# Completing a square for each off-diagonal term: one S–H σ bond and one lone pair of methanethiol with its S–H6 bond stretched to 1.90 Å

Methanethiol (CH₄S, SMILES CS), with its S–H6 bond stretched from 1.33 to 1.90 Å. We keep 4 electrons in 3 localized RHF/6-31G orbitals, and freeze the other 22. Filled in the mean field: 1 = σ(S–H6), 2 = p(S). Empty: 3 = σ*(S–H6).

H = Σ h_pq E_pq + ½ Σ (pq|rs) (E_pq E_rs − δ_qr E_ps), where E_pq = a†_p↑ a_q↑ + a†_p↓ a_q↓. It is defined by these rounded integrals, in units of 10 millihartree, with h_pq = h_qp and (pq|rs) = (qp|rs) = (rs|pq). Any others are zero.
h11 = −160, h22 = −151, h33 = −131, h13 = −13
(11|11) = 46, (11|22) = 34, (11|33) = 45, (22|22) = 47, (22|33) = 34, (33|33) = 47
(12|12) = 2, (13|13) = 15, (23|23) = 2
(11|13) = −4, (22|13) = 9, (33|13) = −5
(12|23) = 2

Proved bounds are rounded outwards, the gaps between them come from the printed numbers, and a number after “at most” is rounded up. Means, estimates and other approximate numbers below are rounded one at a time, so a list of them can miss its exact total in the last digit, and one that shows as zero may just be small. The bounds and gains that are used to compare choices come from unrounded coefficients, so a proof with rounded ones can differ from them. Choices that are combined are tuned again together, so their gains do not simply add.

The aim is to bound the lowest energy E with two up and two down electrons from below, by using the Cauchy–Schwarz inequality to trade every term that moves electrons for terms that only count them.

## A trial state

H is small enough to diagonalize numerically, so we use the ground state and its energy to choose a short trial state, allowing up to nine configurations and 30 determinants in all. For an upper bound, mix these configurations, where |220⟩ means a†_1↑ a†_1↓ a†_2↑ a†_2↓ acting on the vacuum, and so on:
φ1 = |220⟩
φ2 = |022⟩
φ3 = |202⟩
The determinant |220⟩ has the energy −2·160 − 2·151 + 46 + 47 + 4·34 − 2·2 = −397. By the Slater–Condon rules, the lower triangle of ⟨φi|H + 397|φj⟩ is
φ1: 0
φ2: 15, 59
φ3: 2, 2, 58
Take ψ = 50 φ1 − 12 φ2 − φ3. Then ⟨ψ|H + 397|ψ⟩ = −9598 and ⟨ψ|ψ⟩ = 2645, so E ≤ −397 − 9598/2645 ≤ −400.62.

## The terms to pay for

Write a1 = a_1↑ and b1 = a_1↓, x1 = a1†a1 and y1 = b1†b1 for their occupations, x1′ = 1 − x1, and so on. Let D be the part of H that is diagonal in these occupations. The ground state can be taken even or odd under reversing all spins. Then a term and its mirror image have the same mean, so we add their coefficients, and we average over each determinant and its mirror image. Measured from −397, D has the values
|220⟩ 0, |2↑↓⟩ 16, |↑2↓⟩ 28, |↑↓2⟩ 46, |202⟩ 58, |022⟩ 59

The amplitude of a single hop can depend on the other occupations. Wherever the hop can act, we can rewrite it by using x + x′ = 1 and the fixed numbers of electrons: the x′ add up to 1 and the y′ add up to 1. We choose the form whose pieces will be cheapest, which usually means factors that are rarely 1 in ψ:
a3†a1: −26 − 8 y1 + 14 x2 + 18 y2 − 10 y3 becomes −4 y1′ − 30 y2′ − 2 y3′

The rest of H is then Σ t (X + X†), with these terms.

| term | X | t | 2t ⟨X⟩ in ψ |
| --- | --- | --- | --- |
| 1 | a1†b2†b1a2 | 2 | 0.00 |
| 2 | a1†b3†b2a2 | 4 | 0.00 |
| 3 | a1†b3†b1a3 | 15 | 0.00 |
| 4 | a2†b2†b1a1 | 2 | 0.02 |
| 5 | a2†b3†b2a1 | 4 | 0.00 |
| 6 | a2†b3†b2a3 | 2 | 0.00 |
| 7 | a3†b3†b1a1 | 15 | −6.81 |
| 8 | a3†b3†b2a2 | 2 | −0.08 |
| 9 | y1′a3†a1 | −4 | 0.00 |
| 10 | y2′a3†a1 | −30 | 0.00 |
| 11 | y3′a3†a1 | −2 | 0.00 |

## Choosing how to factor each term

If X = ±A†B, and α and β are positive with αβ ≥ t², then
α A†A + β B†B + t (X + X†) = (αA ± tB)†(αA ± tB)/α + (β − t²/α) B†B ≥ 0.
So the term can be traded for −α A†A − β B†B, which is diagonal. In a state where these two have the means p and q, the best ratio is α/β = q/p, and the trade costs 2|t| √(pq). We want the factoring with the smallest pq, among those with at most two fermion operators in each factor. To estimate p and q, use ψ, adding 0.001 to the probability of every determinant, without normalizing again, so that none is free.

Term 2, a1†b3†b2a2:
(b3a1)†(b2a2): ⟨x1y3⟩ ≈ 0.0044 and ⟨x2y2⟩ ≈ 1.0036, which costs about 0.53
−(b2†a1)†(b3†a2): ⟨x1y2′⟩ ≈ 0.0024 and ⟨x2y3′⟩ ≈ 0.9472, which costs about 0.38
(a2†a1)†(b3†b2): ⟨x1x2′⟩ ≈ 0.0034 and ⟨y2y3′⟩ ≈ 0.9482, which costs about 0.45
(b2†b3)†(a1†a2): ⟨y2′y3⟩ ≈ 0.0034 and ⟨x1′x2⟩ ≈ 0.0574, which costs about 0.11
−(a2†b3)†(a1†b2): ⟨x2′y3⟩ ≈ 0.0024 and ⟨x1′y2⟩ ≈ 0.0564, which costs about 0.09
(a2†b2†)†(a1†b3†): ⟨x2′y2′⟩ ≈ 0.001 and ⟨x1′y3′⟩ ≈ 0.001, which costs about 0.01
Take (a2†b2†)†(a1†b3†).

Term 7, a3†b3†b1a1:
(b3a3)†(b1a1): ⟨x3y3⟩ ≈ 0.0588 and ⟨x1y1⟩ ≈ 0.9496, which costs about 7.09
−(b1†a3)†(b3†a1): ⟨x3y1′⟩ ≈ 0.05644 and ⟨x1y3′⟩ ≈ 0.94718, which costs about 6.94
(a1†a3)†(b3†b1): ⟨x1′x3⟩ ≈ 0.0574 and ⟨y1y3′⟩ ≈ 0.9482, which costs about 7.00
(b1†b3)†(a3†a1): ⟨y1′y3⟩ ≈ 0.0574 and ⟨x1x3′⟩ ≈ 0.9482, which costs about 7.00
−(a1†b3)†(a3†b1): ⟨x1′y3⟩ ≈ 0.05644 and ⟨x3′y1⟩ ≈ 0.94718, which costs about 6.94
(a1†b1†)†(a3†b3†): ⟨x1′y1′⟩ ≈ 0.0554 and ⟨x3′y3′⟩ ≈ 0.9462, which costs about 6.87
Take (a1†b1†)†(a3†b3†).

Term 10, y2′a3†a1:
(b2†a3)†(b2†a1): ⟨x3y2′⟩ ≈ 0.0024 and ⟨x1y2′⟩ ≈ 0.0024, which costs about 0.14
−(a1†b2†)†(a3†b2†): ⟨x1′y2′⟩ ≈ 0.001 and ⟨x3′y2′⟩ ≈ 0.001, which costs about 0.06
(y2′)†(a3†a1): ⟨y2′⟩ ≈ 0.00338 and ⟨x1x3′⟩ ≈ 0.94818, which costs about 3.40
(a1†a3)†(y2′): ⟨x1′x3⟩ ≈ 0.0574 and ⟨y2′⟩ ≈ 0.0034, which costs about 0.84
Take −(a1†b2†)†(a3†b2†).

Term 11, y3′a3†a1:
(b3†a3)†(b3†a1): ⟨x3y3′⟩ ≈ 0.002 and ⟨x1y3′⟩ ≈ 0.947, which costs about 0.17
−(a1†b3†)†(a3†b3†): ⟨x1′y3′⟩ ≈ 0.001 and ⟨x3′y3′⟩ ≈ 0.946, which costs about 0.12
(y3′)†(a3†a1): ⟨y3′⟩ ≈ 0.948 and ⟨x1x3′⟩ ≈ 0.948, which costs about 3.79
(a1†a3)†(y3′): ⟨x1′x3⟩ ≈ 0.057 and ⟨y3′⟩ ≈ 0.948, which costs about 0.93
Take −(a1†b3†)†(a3†b3†).

## Balancing the squares

Factor the other terms by the same rule. The bound will be the lowest value of what is left of D, so no determinant may be lowered too far. Each proof is tuned with a small margin for rounding and a slight preference for small α and β, which can lower its bound a little. With the ratios that suit ψ, |↑2↓⟩ would be left at about −35.0. Shifting the ratios numerically, to make the lowest value as high as possible, gives these.

| term | t | X | α A†A | β B†B | slack in ψ |
| --- | --- | --- | --- | --- | --- |
| 1 | 2 | (a2†b1†)†(a1†b2†) | 2 x2′y1′ | 2 x1′y2′ | 0.00 |
| 2 | 4 | (a2†b2†)†(a1†b3†) | 8.09 x2′y2′ | 1.98 x1′y3′ | 0.00 |
| 3 | 15 | (a3†b1†)†(a1†b3†) | 15 x3′y1′ | 15 x1′y3′ | 0.00 |
| 4 | 2 | (a1†b1†)†(a2†b2†) | 0.4 x1′y1′ | 10 x2′y2′ | 0.04 |
| 5 | 4 | (a1†b2†)†(a2†b3†) | 4 x1′y2′ | 4 x2′y3′ | 0.00 |
| 6 | 2 | (a3†b2†)†(a2†b3†) | 2 x3′y2′ | 2 x2′y3′ | 0.00 |
| 7 | 15 | (a1†b1†)†(a3†b3†) | 60.8 x1′y1′ | 3.71 x3′y3′ | 0.01 |
| 8 | 2 | (a2†b2†)†(a3†b3†) | 43 x2′y2′ | 0.1 x3′y3′ | 0.04 |
| 9 | −4 | −(a1†b1†)†(a3†b1†) | 1.54 x1′y1′ | 10.4 x3′y1′ | 0.08 |
| 10 | −30 | −(a1†b2†)†(a3†b2†) | 30 x1′y2′ | 30 x3′y2′ | 0.00 |
| 11 | −2 | −(a1†b3†)†(a3†b3†) | 21 x1′y3′ | 0.2 x3′y3′ | 0.19 |

What is left of D is
|220⟩ −4.01, |2↑↓⟩ −3, |↑2↓⟩ −3.69, |↑↓2⟩ 27, |202⟩ −3.09, |022⟩ −3.74
Its lowest value gives E ≥ −397 − 4.01 = −401.01. That is at most 0.39 below the upper bound. The slacks in the table account for 0.36, and determinants that are left above the lowest for 0.02. Rounding accounts for the remaining 0.01.

## Looking for better squares

No ratios can do much better with these squares, because they can't rule out a mixture of determinants with about these probabilities, each including its mirror image, in which the terms lower the energy by as much as the squares allow:
|220⟩ 0.926, |↑2↓⟩ 0.016, |202⟩ 0.0020, |022⟩ 0.056
These are rounded, and any under 0.000001 are left out, so they may not add up to exactly 1.

A new square can help only if it rules that mixture out.
- Another factoring can help only if its pq is smaller for the mixture.
- Putting 1 = a†a + aa† between A† and B, for any spin orbital, gives factors with one more fermion operator, which lower fewer determinants.
- A square of two products lets its term lower the energy, whatever its sign in ψ. If the term doesn't really lower the energy, add a third product that cancels the other two on ψ. Its cross terms change other terms' coefficients.

For each term, we scan all the other factorings, and all the ways to insert 1 just once in its present factoring, to find which cost least for the mixture. We also scan the terms' factors for a third product that cancels well. The candidates are the most promising few of each kind, judged by their costs and by the terms' signs in ψ.

With the best unrounded ratios, the squares so far give about −400.96. Here are the candidates that the scan picks, with costs from the unrounded probabilities, and each with the rise from that when all the ratios are balanced again (computed, not proved).
1. Factor some of term 1 as −(b1†a1)†(b2†a2). Its cost for the mixture goes from 0.00 to 0.00. Rise: 0.00.
2. Square a2†b2† + a1†b3† − 0.08 a1†b1† for term 2. That term's full cost for the mixture is 0.03, and it contributes 0.00 in ψ. Rise: 0.00.
3. Factor some of term 3 as −(b1†a1)†(b3†a3). Its cost for the mixture goes from 0.24 to 0.24. Rise: 0.00.
4. Square a1†b1† + a2†b2† + 0.26 a3†b3† for term 4. That term's full cost for the mixture is 0.04, and it contributes 0.02 in ψ. Rise: 0.07.
5. Square a1†b1† + a3†b1† + 0.24 a3†b3† for term 9. That term's full cost for the mixture is 0.17, and it contributes 0.00 in ψ. Rise: 0.22.
We add them in turn, largest rise first, and keep up to four that each gain more than 0.03 plus 6% of the gap to the upper bound, both alone and on top of those already kept. If together they close less than 15% of that gap, we keep none.
Take candidates 4 and 5, for a bound of about −400.67.

We scan again, and try three candidates, but none adds enough to keep. The best would raise the bound by about 0.01 (computed, not proved).

## The improved proof

With |A|² = A†A, subtract
4|a1†b1† + a3†b1† + 0.24 a3†b3†|², which takes 4 x1′y1′ + 4 x3′y1′ + 0.2304 x3′y3′ from D
7.7|a1†b1† + a2†b2† + 0.26 a3†b3†|², which takes 7.7 x1′y1′ + 7.7 x2′y2′ + 0.52052 x3′y3′ from D
That leaves t = −5.7 for term 4, t = 12.038 for term 7, t = −0.002 for term 8, t = 0 for term 9 and t = −1.04 for term 11.

| term | t | X | α A†A | β B†B | slack in ψ |
| --- | --- | --- | --- | --- | --- |
| 1 | 2 | (a2†b1†)†(a1†b2†) | 2 x2′y1′ | 2 x1′y2′ | 0.00 |
| 2 | 4 | (a2†b2†)†(a1†b3†) | 5.56 x2′y2′ | 2.88 x1′y3′ | 0.00 |
| 3 | 15 | (a3†b1†)†(a1†b3†) | 15 x3′y1′ | 15 x1′y3′ | 0.00 |
| 4 | −5.7 | (a1†b1†)†(a2†b2†) | 0.68 x1′y1′ | 48 x2′y2′ | 0.00 |
| 5 | 4 | (a1†b2†)†(a2†b3†) | 4 x1′y2′ | 4 x2′y3′ | 0.00 |
| 6 | 2 | (a3†b2†)†(a2†b3†) | 2 x3′y2′ | 2 x2′y3′ | 0.00 |
| 7 | 12.038 | (a1†b1†)†(a3†b3†) | 50.1 x1′y1′ | 2.9 x3′y3′ | 0.01 |
| 8 | −0.002 | (a2†b2†)†(a3†b3†) | 0.07 x2′y2′ | 0.01 x3′y3′ | 0.01 |
| 10 | −30 | −(a1†b2†)†(a3†b2†) | 30 x1′y2′ | 30 x3′y2′ | 0.00 |
| 11 | −1.04 | −(a1†b3†)†(a3†b3†) | 26 x1′y3′ | 0.05 x3′y3′ | 0.05 |

What is left of D is
|220⟩ −3.71092, |2↑↓⟩ −3, |↑2↓⟩ −3.44, |↑↓2⟩ 27, |202⟩ −3.33, |022⟩ −3.48
Its lowest value gives E ≥ −397 − 3.71092 = −400.71092. That is at most 0.10 below the upper bound. The slacks in the table account for 0.07, the squares of three products for 0.00, and determinants that are left above the lowest for 0.01. Rounding accounts for the remaining 0.02.

## Result

So, rounding outwards, −400.72 ≤ E ≤ −400.62 is proved for this Hamiltonian. The window is 0.10 wide (about 1.0 millihartree), against the 3.62 by which the upper bound lies below the lowest determinant. Diagonalizing in floating point gives E ≈ −400.64, which isn't part of the proof.

# The same method for one S–H σ bond and one lone pair of methanethiol with its S–H6 bond stretched to 2.80 Å

Methanethiol (CH₄S, SMILES CS), with its S–H6 bond stretched from 1.33 to 2.80 Å. We keep 4 electrons in 3 localized RHF/6-31G orbitals, and freeze the other 22. Filled in the mean field: 1 = σ(S–H6), 2 = p(S). Empty: 3 = σ*(S–H6).

H = Σ h_pq E_pq + ½ Σ (pq|rs) (E_pq E_rs − δ_qr E_ps), where E_pq = a†_p↑ a_q↑ + a†_p↓ a_q↓. It is defined by these rounded integrals, in units of 10 millihartree, with h_pq = h_qp and (pq|rs) = (qp|rs) = (rs|pq). Any others are zero.
h11 = −129, h22 = −143, h33 = −122, h13 = −18
(11|11) = 37, (11|22) = 29, (11|33) = 38, (22|22) = 47, (22|33) = 31, (33|33) = 40
(12|12) = 1, (13|13) = 16, (23|23) = 1
(11|13) = −4, (22|13) = 12, (33|13) = −4
(12|23) = 1

The aim is to bound the lowest energy E with two up and two down electrons from below, by using the Cauchy–Schwarz inequality to trade every term that moves electrons for terms that only count them.

## A trial state

H is small enough to diagonalize numerically, so we use the ground state and its energy to choose a short trial state, allowing up to nine configurations and 30 determinants in all. For an upper bound, mix these configurations, where |220⟩ means a†_1↑ a†_1↓ a†_2↑ a†_2↓ acting on the vacuum, and so on:
φ1 = |220⟩
φ2 = |022⟩
The determinant |220⟩ has the energy −2·129 − 2·143 + 37 + 47 + 4·29 − 2·1 = −346. By the Slater–Condon rules, the lower triangle of ⟨φi|H + 346|φj⟩ is
φ1: 0
φ2: 16, 25
Take ψ = 10 φ1 − 5 φ2. Then ⟨ψ|H + 346|ψ⟩ = −975 and ⟨ψ|ψ⟩ = 125, so E ≤ −346 − 975/125 ≤ −353.80.

## The terms to pay for

The ground state can be taken even or odd under reversing all spins. Then a term and its mirror image have the same mean, so we add their coefficients, and we average over each determinant and its mirror image. Measured from −346, D has the values
|220⟩ 0, |2↑↓⟩ 8, |↑2↓⟩ 12, |↑↓2⟩ 20, |022⟩ 25, |202⟩ 41

The amplitude of a single hop can depend on the other occupations. Wherever the hop can act, we can rewrite it by using x + x′ = 1 and the fixed numbers of electrons: the x′ add up to 1 and the y′ add up to 1. We choose the form whose pieces will be cheapest, which usually means factors that are rarely 1 in ψ:
a3†a1: −36 − 8 y1 + 22 x2 + 24 y2 − 8 y3 becomes 2 y1′ − 30 y2′ + 2 y3′

The rest of H is then Σ t (X + X†), with these terms.

| term | X | t | 2t ⟨X⟩ in ψ |
| --- | --- | --- | --- |
| 1 | a1†b2†b1a2 | 1 | 0.00 |
| 2 | a1†b3†b2a2 | 2 | 0.00 |
| 3 | a1†b3†b1a3 | 16 | 0.00 |
| 4 | a2†b2†b1a1 | 1 | 0.00 |
| 5 | a2†b3†b2a1 | 2 | 0.00 |
| 6 | a2†b3†b2a3 | 1 | 0.00 |
| 7 | a3†b3†b1a1 | 16 | −12.80 |
| 8 | a3†b3†b2a2 | 1 | 0.00 |
| 9 | y1′a3†a1 | 2 | 0.00 |
| 10 | y2′a3†a1 | −30 | 0.00 |
| 11 | y3′a3†a1 | 2 | 0.00 |

## Choosing how to factor each term

Term 2, a1†b3†b2a2:
(b3a1)†(b2a2): ⟨x1y3⟩ ≈ 0.004 and ⟨x2y2⟩ ≈ 1.004, which costs about 0.25
−(b2†a1)†(b3†a2): ⟨x1y2′⟩ ≈ 0.002 and ⟨x2y3′⟩ ≈ 0.802, which costs about 0.16
(a2†a1)†(b3†b2): ⟨x1x2′⟩ ≈ 0.003 and ⟨y2y3′⟩ ≈ 0.803, which costs about 0.20
(b2†b3)†(a1†a2): ⟨y2′y3⟩ ≈ 0.003 and ⟨x1′x2⟩ ≈ 0.203, which costs about 0.10
−(a2†b3)†(a1†b2): ⟨x2′y3⟩ ≈ 0.002 and ⟨x1′y2⟩ ≈ 0.202, which costs about 0.08
(a2†b2†)†(a1†b3†): ⟨x2′y2′⟩ ≈ 0.001 and ⟨x1′y3′⟩ ≈ 0.001, which costs about 0.00
Take (a2†b2†)†(a1†b3†).

Term 7, a3†b3†b1a1:
(b3a3)†(b1a1): ⟨x3y3⟩ ≈ 0.204 and ⟨x1y1⟩ ≈ 0.804, which costs about 12.96
−(b1†a3)†(b3†a1): ⟨x3y1′⟩ ≈ 0.202 and ⟨x1y3′⟩ ≈ 0.802, which costs about 12.88
(a1†a3)†(b3†b1): ⟨x1′x3⟩ ≈ 0.203 and ⟨y1y3′⟩ ≈ 0.803, which costs about 12.92
(b1†b3)†(a3†a1): ⟨y1′y3⟩ ≈ 0.203 and ⟨x1x3′⟩ ≈ 0.803, which costs about 12.92
−(a1†b3)†(a3†b1): ⟨x1′y3⟩ ≈ 0.202 and ⟨x3′y1⟩ ≈ 0.802, which costs about 12.88
(a1†b1†)†(a3†b3†): ⟨x1′y1′⟩ ≈ 0.201 and ⟨x3′y3′⟩ ≈ 0.801, which costs about 12.84
Take (a1†b1†)†(a3†b3†).

Term 10, y2′a3†a1:
(b2†a3)†(b2†a1): ⟨x3y2′⟩ ≈ 0.002 and ⟨x1y2′⟩ ≈ 0.002, which costs about 0.12
−(a1†b2†)†(a3†b2†): ⟨x1′y2′⟩ ≈ 0.001 and ⟨x3′y2′⟩ ≈ 0.001, which costs about 0.06
(y2′)†(a3†a1): ⟨y2′⟩ ≈ 0.003 and ⟨x1x3′⟩ ≈ 0.803, which costs about 2.94
(a1†a3)†(y2′): ⟨x1′x3⟩ ≈ 0.203 and ⟨y2′⟩ ≈ 0.003, which costs about 1.48
Take −(a1†b2†)†(a3†b2†).

Term 11, y3′a3†a1:
(b3†a3)†(b3†a1): ⟨x3y3′⟩ ≈ 0.002 and ⟨x1y3′⟩ ≈ 0.802, which costs about 0.16
−(a1†b3†)†(a3†b3†): ⟨x1′y3′⟩ ≈ 0.001 and ⟨x3′y3′⟩ ≈ 0.801, which costs about 0.11
(y3′)†(a3†a1): ⟨y3′⟩ ≈ 0.803 and ⟨x1x3′⟩ ≈ 0.803, which costs about 3.21
(a1†a3)†(y3′): ⟨x1′x3⟩ ≈ 0.203 and ⟨y3′⟩ ≈ 0.803, which costs about 1.61
Take −(a1†b3†)†(a3†b3†).

## Balancing the squares

Factor the other terms by the same rule. With the ratios that suit ψ, |↑2↓⟩ would be left at about −47.5. Shifting the ratios numerically, to make the lowest value as high as possible, gives these.

| term | t | X | α A†A | β B†B | slack in ψ |
| --- | --- | --- | --- | --- | --- |
| 1 | 1 | (a2†b1†)†(a1†b2†) | x2′y1′ | x1′y2′ | 0.00 |
| 2 | 2 | (a2†b2†)†(a1†b3†) | 15 x2′y2′ | 0.27 x1′y3′ | 0.00 |
| 3 | 16 | (a3†b1†)†(a1†b3†) | 16 x3′y1′ | 16 x1′y3′ | 0.00 |
| 4 | 1 | (a1†b1†)†(a2†b2†) | 0.1 x1′y1′ | 11 x2′y2′ | 0.02 |
| 5 | 2 | (a1†b2†)†(a2†b3†) | 2.04 x1′y2′ | 1.97 x2′y3′ | 0.00 |
| 6 | 1 | (a3†b2†)†(a2†b3†) | x3′y2′ | x2′y3′ | 0.00 |
| 7 | 16 | (a1†b1†)†(a3†b3†) | 32.1 x1′y1′ | 7.98 x3′y3′ | 0.00 |
| 8 | 1 | (a2†b2†)†(a3†b3†) | 22 x2′y2′ | 0.05 x3′y3′ | 0.04 |
| 9 | 2 | −(a1†b1†)†(a3†b1†) | 1.35 x1′y1′ | 2.98 x3′y1′ | 0.27 |
| 10 | −30 | −(a1†b2†)†(a3†b2†) | 30.6 x1′y2′ | 29.42 x3′y2′ | 0.00 |
| 11 | 2 | −(a1†b3†)†(a3†b3†) | 6 x1′y3′ | 0.67 x3′y3′ | 0.54 |

What is left of D is
|220⟩ −8.7, |2↑↓⟩ −8.695, |↑2↓⟩ −8.625, |↑↓2⟩ 2.68, |022⟩ −8.55, |202⟩ −7
Its lowest value gives E ≥ −346 − 8.7 = −354.7. That is at most 0.90 below the upper bound. The slacks in the table account for 0.87, and determinants that are left above the lowest for 0.03.

## Looking for better squares

No ratios can do much better with these squares, because they can't rule out a mixture of determinants with about these probabilities, each including its mirror image, in which the terms lower the energy by as much as the squares allow:
|220⟩ 0.681, |↑2↓⟩ 0.149, |022⟩ 0.168, |202⟩ 0.0013
These are rounded, and any under 0.000001 are left out, so they may not add up to exactly 1.

With the best unrounded ratios, the squares so far give about −354.65. Here are the candidates that the scan picks, with costs from the unrounded probabilities, and each with the rise from that when all the ratios are balanced again (computed, not proved).
1. Factor some of term 1 as −(b1†a1)†(b2†a2). Its cost for the mixture goes from 0.00 to 0.00. Rise: 0.00.
2. Factor some of term 3 as −(b1†a1)†(b3†a3). Its cost for the mixture goes from 2.39 to 2.39. Rise: 0.00.
3. Square a2†b2† + a3†b3† + 2 a1†b1† for term 8. That term's full cost for the mixture is 0.06, and it contributes 0.00 in ψ. Rise: 0.05.
4. Square a1†b1† − a3†b1† + 0.5 a3†b3† for term 9. That term's full cost for the mixture is 0.45, and it contributes 0.00 in ψ. Rise: 0.66.
5. Square a1†b3† − a3†b3† − 2 a1†b1† for term 11. That term's full cost for the mixture is 0.90, and it contributes 0.00 in ψ. Rise: 0.68.
Take candidate 5, for a bound of about −353.97.

We scan again, and try five candidates, but none adds enough to keep. The best would raise the bound by about 0.04 (computed, not proved).

## The improved proof

With |A|² = A†A, subtract
|a1†b3† − a3†b3† − 2 a1†b1†|², which takes x1′y3′ + x3′y3′ + 4 x1′y1′ from D
That leaves t = 14 for term 7, t = 0 for term 9 and t = 1 for term 11.

| term | t | X | α A†A | β B†B | slack in ψ |
| --- | --- | --- | --- | --- | --- |
| 1 | 1 | (a2†b1†)†(a1†b2†) | x2′y1′ | x1′y2′ | 0.00 |
| 2 | 2 | (a2†b2†)†(a1†b3†) | 8.4 x2′y2′ | 0.48 x1′y3′ | 0.00 |
| 3 | 16 | (a3†b1†)†(a1†b3†) | 16 x3′y1′ | 16 x1′y3′ | 0.00 |
| 4 | 1 | (a1†b1†)†(a2†b2†) | 0.08 x1′y1′ | 13 x2′y2′ | 0.02 |
| 5 | 2 | (a1†b2†)†(a2†b3†) | 2.13 x1′y2′ | 1.88 x2′y3′ | 0.00 |
| 6 | 1 | (a3†b2†)†(a2†b3†) | x3′y2′ | x2′y3′ | 0.00 |
| 7 | 14 | (a1†b1†)†(a3†b3†) | 28.8 x1′y1′ | 6.81 x3′y3′ | 0.01 |
| 8 | 1 | (a2†b2†)†(a3†b3†) | 27 x2′y2′ | 0.04 x3′y3′ | 0.03 |
| 10 | −30 | −(a1†b2†)†(a3†b2†) | 32 x1′y2′ | 28.13 x3′y2′ | 0.00 |
| 11 | 1 | −(a1†b3†)†(a3†b3†) | 6.4 x1′y3′ | 0.16 x3′y3′ | 0.13 |

What is left of D is
|220⟩ −8.01, |2↑↓⟩ −8.005, |↑2↓⟩ −7.94, |↑↓2⟩ 1.935, |022⟩ −7.88, |202⟩ −7.4
Its lowest value gives E ≥ −346 − 8.01 = −354.01. That is at most 0.21 below the upper bound. The slacks in the table account for 0.19, the squares of three products for 0.00, and determinants that are left above the lowest for 0.03. Rounding accounts for the remaining −0.01.

## Result

So −354.01 ≤ E ≤ −353.80 is proved for this Hamiltonian. The window is 0.21 wide (about 2.1 millihartree), against the 7.8 by which the upper bound lies below the lowest determinant. Diagonalizing in floating point gives E ≈ −353.82, which isn't part of the proof.

# The same method for one S–S σ bond and one lone pair of thiozone

Thiozone (S₃, SMILES S=S=S, with its heavy atoms numbered from the left). Bond lengths in Å: S1–S2 1.93. We keep 4 electrons in 3 atom-centred combinations of RHF/cc-pVDZ orbitals, and freeze the other 44. They are 1 = sp(S1→S2), 2 = sp(S2→S1), 3 = p(S1).

H = Σ h_pq E_pq + ½ Σ (pq|rs) (E_pq E_rs − δ_qr E_ps), where E_pq = a†_p↑ a_q↑ + a†_p↓ a_q↓. It is defined by these rounded integrals, in units of 10 millihartree, with h_pq = h_qp and (pq|rs) = (qp|rs) = (rs|pq). Any others are zero.
h11 = −181, h22 = −171, h33 = −161, h12 = −45
(11|11) = 56, (11|22) = 39, (11|33) = 44, (22|22) = 61, (22|33) = 30, (33|33) = 46
(12|12) = 2, (13|13) = 4, (23|23) = 1
(11|12) = 4, (22|12) = 5, (33|12) = 2

The aim is to bound the lowest energy E with two up and two down electrons from below, by using the Cauchy–Schwarz inequality to trade every term that moves electrons for terms that only count them.

## A trial state

H is small enough to diagonalize numerically, so we use the ground state and its energy to choose a short trial state, allowing up to nine configurations and 30 determinants in all. For an upper bound, mix these configurations, where |↑↓2⟩ means a†_1↑ a†_2↓ a†_3↑ a†_3↓ acting on the vacuum, and so on:
φ1 = |↑↓2⟩ − |↓↑2⟩
φ2 = |022⟩
φ3 = |202⟩
φ4 = |220⟩
The determinant |↑↓2⟩ has the energy −181 − 171 − 2·161 + 46 + 39 + 2·44 + 2·30 − 4 − 1 = −446. By the Slater–Condon rules, the lower triangle of ⟨φi|H + 446|φj⟩ is
φ1: 4
φ2: −72, 7
φ3: −74, 2, 32
φ4: 0, 4, 1, 11
Take ψ = 49 φ1 + 50 φ2 + 37 φ3 − 3 φ4. Then ⟨ψ|H + 446|ψ⟩ = −544135 and ⟨ψ|ψ⟩ = 8680, so E ≤ −446 − 544135/8680 ≤ −508.68.

## The terms to pay for

The ground state can be taken even or odd under reversing all spins. Then a term and its mirror image have the same mean, so we add their coefficients, and we average over each determinant and its mirror image. Measured from −446, D has the values
|2↑↓⟩ −2, |↑↓2⟩ 0, |↑2↓⟩ 2, |022⟩ 7, |220⟩ 11, |202⟩ 32

The amplitude of a single hop can depend on the other occupations. Wherever the hop can act, we can rewrite it by using x + x′ = 1 and the fixed numbers of electrons: the x′ add up to 1 and the y′ add up to 1. We choose the form whose pieces will be cheapest, which usually means factors that are rarely 1 in ψ:
a2†a1: −90 + 8 y1 + 10 y2 + 4 x3 + 4 y3 becomes −72 y1′ − 74 y2′ − 68 y3′

The rest of H is then Σ t (X + X†), with these terms.

| term | X | t | 2t ⟨X⟩ in ψ |
| --- | --- | --- | --- |
| 1 | a1†b2†b1a2 | 2 | 1.11 |
| 2 | a1†b3†b1a3 | 4 | 0.00 |
| 3 | a2†b2†b1a1 | 2 | 0.85 |
| 4 | a2†b3†b2a3 | 1 | 0.00 |
| 5 | a3†b3†b1a1 | 4 | −0.14 |
| 6 | a3†b3†b2a2 | 1 | −0.03 |
| 7 | y1′a2†a1 | −72 | −40.65 |
| 8 | y2′a2†a1 | −74 | −30.91 |
| 9 | y3′a2†a1 | −68 | 0.00 |

## Choosing how to factor each term

Term 1, a1†b2†b1a2:
(b2a1)†(b1a2): ⟨x1y2⟩ ≈ 0.282 and ⟨x2y1⟩ ≈ 0.282, which costs about 1.13
−(b1†a1)†(b2†a2): ⟨x1y1′⟩ ≈ 0.2786 and ⟨x2y2′⟩ ≈ 0.2786, which costs about 1.11
(a2†a1)†(b2†b1): ⟨x1x2′⟩ ≈ 0.437 and ⟨y1y2′⟩ ≈ 0.437, which costs about 1.75
(b1†b2)†(a1†a2): ⟨y1′y2⟩ ≈ 0.568 and ⟨x1′x2⟩ ≈ 0.568, which costs about 2.27
−(a2†b2)†(a1†b1): ⟨x2′y2⟩ ≈ 0.2786 and ⟨x1′y1⟩ ≈ 0.2786, which costs about 1.11
(a2†b1†)†(a1†b2†): ⟨x2′y1′⟩ ≈ 0.278 and ⟨x1′y2′⟩ ≈ 0.278, which costs about 1.11
Take (a2†b1†)†(a1†b2†).

Term 5, a3†b3†b1a1:
(b3a3)†(b1a1): ⟨x3y3⟩ ≈ 1.003 and ⟨x1y1⟩ ≈ 0.163, which costs about 3.23
−(b1†a3)†(b3†a1): ⟨x3y1′⟩ ≈ 0.567 and ⟨x1y3′⟩ ≈ 0.003, which costs about 0.33
(a1†a3)†(b3†b1): ⟨x1′x3⟩ ≈ 0.568 and ⟨y1y3′⟩ ≈ 0.004, which costs about 0.38
(b1†b3)†(a3†a1): ⟨y1′y3⟩ ≈ 0.568 and ⟨x1x3′⟩ ≈ 0.004, which costs about 0.38
−(a1†b3)†(a3†b1): ⟨x1′y3⟩ ≈ 0.567 and ⟨x3′y1⟩ ≈ 0.003, which costs about 0.33
(a1†b1†)†(a3†b3†): ⟨x1′y1′⟩ ≈ 0.289 and ⟨x3′y3′⟩ ≈ 0.002, which costs about 0.19
Take (a1†b1†)†(a3†b3†).

Term 7, y1′a2†a1:
(b1†a2)†(b1†a1): ⟨x2y1′⟩ ≈ 0.2900 and ⟨x1y1′⟩ ≈ 0.2786, which costs about 40.93
−(a1†b1†)†(a2†b1†): ⟨x1′y1′⟩ ≈ 0.2890 and ⟨x2′y1′⟩ ≈ 0.2776, which costs about 40.79
(y1′)†(a2†a1): ⟨y1′⟩ ≈ 0.56763 and ⟨x1x2′⟩ ≈ 0.43733, which costs about 71.75
(a1†a2)†(y1′): ⟨x1′x2⟩ ≈ 0.56763 and ⟨y1′⟩ ≈ 0.56763, which costs about 81.74
Take −(a1†b1†)†(a2†b1†).

Term 8, y2′a2†a1:
(b2†a2)†(b2†a1): ⟨x2y2′⟩ ≈ 0.2786 and ⟨x1y2′⟩ ≈ 0.1597, which costs about 31.22
−(a1†b2†)†(a2†b2†): ⟨x1′y2′⟩ ≈ 0.27761 and ⟨x2′y2′⟩ ≈ 0.15872, which costs about 31.07
(y2′)†(a2†a1): ⟨y2′⟩ ≈ 0.437332 and ⟨x1x2′⟩ ≈ 0.437332, which costs about 64.73
(a1†a2)†(y2′): ⟨x1′x2⟩ ≈ 0.568 and ⟨y2′⟩ ≈ 0.437, which costs about 73.74
Take −(a1†b2†)†(a2†b2†).

Term 9, y3′a2†a1:
(b3†a2)†(b3†a1): ⟨x2y3′⟩ ≈ 0.003 and ⟨x1y3′⟩ ≈ 0.003, which costs about 0.41
−(a1†b3†)†(a2†b3†): ⟨x1′y3′⟩ ≈ 0.001 and ⟨x2′y3′⟩ ≈ 0.001, which costs about 0.14
(y3′)†(a2†a1): ⟨y3′⟩ ≈ 0.004037 and ⟨x1x2′⟩ ≈ 0.437332, which costs about 5.71
(a1†a2)†(y3′): ⟨x1′x2⟩ ≈ 0.56763 and ⟨y3′⟩ ≈ 0.00404, which costs about 6.51
Take −(a1†b3†)†(a2†b3†).

## Balancing the squares

Factor the other terms by the same rule. With the ratios that suit ψ, |202⟩ would be left at about −68.7. Shifting the ratios numerically, to make the lowest value as high as possible, gives these.

| term | t | X | α A†A | β B†B | slack in ψ |
| --- | --- | --- | --- | --- | --- |
| 1 | 2 | (a2†b1†)†(a1†b2†) | 2 x2′y1′ | 2 x1′y2′ | 2.21 |
| 2 | 4 | (a3†b1†)†(a1†b3†) | 4 x3′y1′ | 4 x1′y3′ | 0.00 |
| 3 | 2 | (a1†b1†)†(a2†b2†) | 1.55 x1′y1′ | 2.59 x2′y2′ | 1.71 |
| 4 | 1 | (a3†b2†)†(a2†b3†) | x3′y2′ | x2′y3′ | 0.00 |
| 5 | 4 | (a1†b1†)†(a3†b3†) | 0.25 x1′y1′ | 65 x3′y3′ | 0.00 |
| 6 | 1 | (a2†b2†)†(a3†b3†) | 0.09 x2′y2′ | 12 x3′y3′ | 0.00 |
| 7 | −72 | −(a1†b1†)†(a2†b1†) | 71.91 x1′y1′ | 72.1 x2′y1′ | 0.01 |
| 8 | −74 | −(a1†b2†)†(a2†b2†) | 57.17 x1′y2′ | 95.8 x2′y2′ | 0.01 |
| 9 | −68 | −(a1†b3†)†(a2†b3†) | 68 x1′y3′ | 68 x2′y3′ | 0.00 |

What is left of D is
|2↑↓⟩ −37, |↑↓2⟩ −66.635, |↑2↓⟩ −36, |022⟩ −66.71, |220⟩ −66, |202⟩ −66.48
Its lowest value gives E ≥ −446 − 66.71 = −512.71. That is at most 4.03 below the upper bound. The slacks in the table account for 3.94, and determinants that are left above the lowest for 0.08. Rounding accounts for the remaining 0.01.

## Looking for better squares

No ratios can do much better with these squares, because they can't rule out a mixture of determinants with about these probabilities, each including its mirror image, in which the terms lower the energy by as much as the squares allow:
|↑↓2⟩ 0.555, |022⟩ 0.279, |220⟩ 0.0011, |202⟩ 0.165
These are rounded, and any under 0.000001 are left out, so they may not add up to exactly 1.

With the best unrounded ratios, the squares so far give about −512.62. Here are the candidates that the scan picks, with costs from the unrounded probabilities, and each with the rise from that when all the ratios are balanced again (computed, not proved).
1. Factor some of term 1 as −(b1†a1)†(b2†a2). Its cost for the mixture goes from 1.11 to 1.11. Rise: 0.00.
2. Square a2†b1† + a1†b2† + 2 a1†b1† for term 1. That term's full cost for the mixture is 1.11, and it contributes 1.11 in ψ. Rise: 2.19.
3. Factor some of term 3 as −(b1†a2)†(b2†a1). Its cost for the mixture goes from 0.86 to 0.86. Rise: 0.00.
4. Square a1†b1† + a2†b1† + 0.02 a1†b2† for term 7. That term's full cost for the mixture is 40.06, and it contributes −40.65 in ψ. Rise: 1.53.
5. Square a1†b2† + a2†b2† + 0.24 a1†b1† for term 8. That term's full cost for the mixture is 31.68, and it contributes −30.91 in ψ. Rise: 1.69.
Take candidates 2 and 5, for a bound of about −508.69.

We scan again, and try five candidates, but none raises the bound by as much as 0.01 (computed, not proved).

## The improved proof

With |A|² = A†A, subtract
2|a2†b1† + a1†b2† + 2 a1†b1†|², which takes 2 x2′y1′ + 2 x1′y2′ + 8 x1′y1′ from D
71|a1†b2† + a2†b2† + 0.24 a1†b1†|², which takes 71 x1′y2′ + 71 x2′y2′ + 4.0896 x1′y1′ from D
That leaves t = 0 for term 1, t = −15.04 for term 3, t = −46.96 for term 7 and t = −3 for term 8.

| term | t | X | α A†A | β B†B | slack in ψ |
| --- | --- | --- | --- | --- | --- |
| 2 | 4 | (a3†b1†)†(a1†b3†) | 4 x3′y1′ | 4 x1′y3′ | 0.00 |
| 3 | −15.04 | (a1†b1†)†(a2†b2†) | 11.55 x1′y1′ | 19.6 x2′y2′ | 0.01 |
| 4 | 1 | (a3†b2†)†(a2†b3†) | x3′y2′ | x2′y3′ | 0.00 |
| 5 | 4 | (a1†b1†)†(a3†b3†) | 0.27 x1′y1′ | 61 x3′y3′ | 0.00 |
| 6 | 1 | (a2†b2†)†(a3†b3†) | 0.1 x2′y2′ | 11 x3′y3′ | 0.00 |
| 7 | −46.96 | −(a1†b1†)†(a2†b1†) | 45.95 x1′y1′ | 48 x2′y1′ | 0.00 |
| 8 | −3 | −(a1†b2†)†(a2†b2†) | 2.35 x1′y2′ | 3.83 x2′y2′ | 0.00 |
| 9 | −68 | −(a1†b3†)†(a2†b3†) | 68 x1′y3′ | 68 x2′y3′ | 0.00 |

What is left of D is
|2↑↓⟩ −37, |↑↓2⟩ −62.675, |↑2↓⟩ −36, |022⟩ −62.8596, |220⟩ −61, |202⟩ −62.53
Its lowest value gives E ≥ −446 − 62.8596 = −508.8596. That is at most 0.18 below the upper bound. The slacks in the table account for 0.01, the squares of three products for 0.00, and determinants that are left above the lowest for 0.16. Rounding accounts for the remaining 0.01.

## Result

So, rounding outwards, −508.86 ≤ E ≤ −508.68 is proved for this Hamiltonian. The window is 0.18 wide (about 1.8 millihartree), against the 60.68 by which the upper bound lies below the lowest determinant. Diagonalizing in floating point gives E ≈ −508.69, which isn't part of the proof.